Enclosing the natural occupation numbers of OF

OF has a bond of 1.35 Å, with z pointing from O to F. Ĥ is the Coulomb Hamiltonian of 9 electrons (8 more are frozen) in 8 orbitals: 1π⁴ 5σ² 2π³ of Hartree–Fock (ROHF) in cc-pVTZ, and the 3 virtual combinations with the largest summed exchange integrals with them. Its rounded integrals define a finite-basis problem, not the continuum one. Energies are in mEh, with totals counted from E(ROHF) = −174.186 Eh. The spin-averaged Fock levels are 1π −773/−735, 5σ −728 (53% on F), 2π −560/−284, 6σ 936 (58% on O) and 1δ 5849. Percentages are uncertified weights of orbitals on atoms and, below, of vectors in excitations i → a of the ROHF determinant (only the largest are listed).

ψ is the lowest of 588 ²B₂ states (in C₂v), and n₁ ≥ … ≥ n₈ are the eigenvalues of its spin-summed one-electron density matrix. Given sharp floors L under its energy and β under the next level, bound them from the energies E and occupations of trial states φ: configuration interaction with at most a given number of unpaired electrons, the seniority. Bounds are rounded outwards. Widths are taken from the printed bounds; other table entries, intermediate steps and diagnostics use unrounded values.

As an exception, sums of occupations come from their rounded bounds. The margin (±) from Weyl's inequality is rounded up.

The second ²B₂ level (90% 1π → 2π), rounded down, is β = 300. A verified Cholesky factorization of Ĥ − β plus a rank-one term proves that only ψ lies below it (this step needs the whole matrix, and is not timed below). A converged Temple bound gives L ≈ −46.700. By Eckart, the angle between φ and ψ has sin²θ ≤ (E − L)/(β − L). Half of any orbital's occupation is a probability, sin²α, and no measurement separates two states by more than their angle, so α moves by at most θ. By min–max this holds for each n_k.

Seniority 5 lies 0.0044060 above L, so θ ≤ arcsin √(0.0044060/346.700) ≈ 0.003565. Its n₆ = 0.0221 has α = 0.1053, so ψ's lies between 2 sin²(0.1053 − θ) and 2 sin²(0.1053 + θ), in [0.0206, 0.0236]. Its n₄ = 1.9791 has α = 1.4684, so ψ's lies between 2 sin²(1.4684 − θ) and 2 sin²(1.4684 + θ), in [1.9776, 1.9806]. Weyl's inequality with the trace distance gives only n₆ = 0.0221 ± 0.00713. The last column divides by the uncertified true n₆ = 0.0221.
φ | dimension | ms to find φ | E − L | θ ≤ | true θ (uncertified) | n₄ of φ | of ψ | n₆ of φ | of ψ | width/n₆
ROHF | 1 | <0.1 | 46.7 | 0.376 | 0.14 | 2 | [1.730, 2] | 0 | [0, 0.270] | 12
seniority 1 | 70 | 0.3 | 18.5 | 0.234 | 0.10 | 1.9832 | [1.796, 2] | 0.0178 | [0, 0.208] | 9.4
seniority 3 | 350 | 3 | 7.63 | 0.149 | 0.027 | 1.9790 | [1.876, 2] | 0.0221 | [0, 0.127] | 5.7
seniority 5 | 560 | 10 | 0.00441 | 0.00357 | 0.00059 | 1.9791 | [1.9776, 1.9806] | 0.0221 | [0.0206, 0.0236] | 0.14

With seniority 5's θ ≤ 0.00357:
occupation | φ's natural orbital | in φ | α | in ψ
n₁ | 60% 2π | 1.9997 | 1.5587 | [1.99950, 1.99986]
n₂ | 60% 1π | 1.9981 | 1.5404 | [1.99768, 1.99856]
n₃ | 100% 1π | 1.9930 | 1.5114 | [1.9920, 1.9938]
n₄ | 100% 5σ | 1.9791 | 1.4684 | [1.9776, 1.9806]
n₅ | 100% 2π | 1.0054 | 0.7881 | [0.998, 1.013]
n₆ | 100% 6σ | 0.0221 | 0.1053 | [0.0206, 0.0236]
n₇ | 100% 1δ | 0.0013 | 0.0255 | [0.00096, 0.00170]
n₈ | 100% 1δ | 0.0013 | 0.0255 | [0.00096, 0.00170]

The weak occupations, from n₆ on, add up to [0.0225, 0.0270], while 9 less the others gives [0.014, 0.036]. Between 0.02 and 1.98, a common rule for choosing active orbitals, lie n₅ to n₆, and n₄ remains undecided. Lowering L by 0.1 would widen n₆ to [0.015, 0.030], by 1 to [0.005, 0.051] and by 10 to [0, 0.146].

Varying O–F, with new orbitals, seniority 5 gives:
O–F | E − L | β − L | θ ≤ | n₄ of φ | of ψ | n₆ of φ | of ψ
1.20 Å | 0.00547 | 426 | 0.00359 | 1.9888 (5σ) | [1.9877, 1.9899] | 0.0122 (6σ) | [0.0111, 0.0134]
1.35 Å | 0.00441 | 347 | 0.00357 | 1.9791 (5σ) | [1.9776, 1.9806] | 0.0221 (6σ) | [0.0206, 0.0236]
1.60 Å | 0.00872 | 257 | 0.00583 | 1.9565 (5σ) | [1.9530, 1.9599] | 0.0448 (6σ) | [0.0414, 0.0484]
1.80 Å | 0.0174 | 211 | 0.00908 | 1.9358 (5σ) | [1.929, 1.943] | 0.0655 (6σ) | [0.059, 0.073]
2.20 Å | 0.0419 | 157 | 0.0164 | 1.8946 (5σ) | [1.879, 1.909] | 0.1067 (6σ) | [0.092, 0.122]

So n₆ rises at each step from 1.20 Å to 2.20 Å.